Slowest relaxation of a stirred mixture of 2 species

N particles react by
2A ⇌ A + B, k = 6 forward, 4 back
2A ⇌ 2B, k = 18 forward, 8 back
A + B ⇌ 2B, k = 9 forward, 6 back
at rates k·nn′/N, or k·n(n − 1)/N for like reactants. Bound the master equation's least nonzero decay rate Δ, over all compositions, as N → ∞.

All bounds are rounded outwards (lower ones down, upper ones up). The percentage width comes from the printed bounds.

Write dp/dt = −Hp/N. Detailed balance holds at A:B = 2:3, so H is similar to a sum of positive terms hᵢⱼ, one for each pair of particles. Two particles: H = [[48,−4,−16], [−12,13,−12], [−36,−9,28]] on AA,AB,BB. So a pair term has norm 64.

Upper bounds. The fractions obey a′ = −42a² − 5ab + 22b², b′ = 42a² + 5ab − 22b². Near an equilibrium, linear observables are eigenfunctions up to an error of order 1/√N, so each nonzero eigenvalue x of the linearized dynamics is at least Δ. Its matrix is minus the Jacobian. For example, by composition A:B,
2:3 has [[183,−122], [−183,122]]/5, x(x − 61) = 0, so Δ ≤ 61.

Lower bounds. H² sums products of pair terms that coincide (≥ 0), share one particle (T) or are disjoint (R ≥ 0). If T + tR ≥ κH for n particles and some fixed t, averaging over the n-subsets of N particles gives T + tR(n − 3)/(N − 3) ≥ κH(N − 2)/(n − 2). For large N the left side is at most H², so Δ ≥ κ/(n − 2). For n = 3, κ is the least generalized eigenvalue away from the zero mode. On the class of connected states on which H acts:
AAA,AAB,ABB,BBB: H = [[144,−8,−16,0], [−36,74,−20,−48], [−108,−30,54,−36], [0,−36,−18,84]], T = [[13968,−1064,−1840,960], [−4788,4514,−620,−3360], [−12420,−930,3774,−2628], [3240,−2520,−1314,5028]], κ³ − 210κ² + 13865κ − 292992 = 0, κ = 49.36
So Δ ≥ 49.3.
For n = 4, t = 1, κ is the least generalized eigenvalue away from the zero mode. On the class of connected states on which H acts:
AAAA,AAAB,AABB,ABBB,BBBB: H = [[288,−12,−16,0,0], [−72,183,−28,−48,0], [−216,−63,128,−48,−96], [0,−108,−48,123,−72], [0,0,−36,−27,168]], T + R = [[69696,−4344,−5152,1344,1536], [−26064,31542,−4552,−9840,6144], [−69552,−10242,21668,−5232,−17952], [18144,−22140,−5232,19182,−14544], [7776,5184,−6732,−5454,24816]], κ = 117.35
So Δ ≥ 58.6.

Lower bounds on Δ as n grows. Knabe's version uses only the n-particle gap ε and the pair term's norm, and the other columns are κ/(n − 2):
n | largest matrix | gap ε of H ≥ | Knabe (ε − 64)/(n − 2) | t = 0 | t = 1 | t = 100 | seconds
3 | 4 | 74.82 | 10.82 | 49.3 | 49.3 | 49.3 | 0.01
4 | 5 | 149.6 | 214/5 | 49.7 | 58.6 | 60.963 | 0.01
5 | 6 | 240.9 | 58.9 | 49.8 | 59.6 | 60.982 | 0.02
7 | 8 | 363.5 | 59.9 | 49.8 | 60.23 | 60.9911 | 0.02
10 | 11 | 546.8 | 60.3 | 49.8 | 60.53 | 60.9949 | 0.02
15 | 16 | 852 | 60.6 | 49.9 | 60.71 | 60.9970 | 0.02
25 | 26 | 1462 | 60.7 | 49.9 | 60.84 | 60.9983 | 0.02

So 60.9983 ≤ Δ ≤ 61, a width of 0.0028% of the upper bound. A worst state (uncertified) at n = 25, t = 100 has mean composition 41:59%, against 40:60% for the best equilibrium above.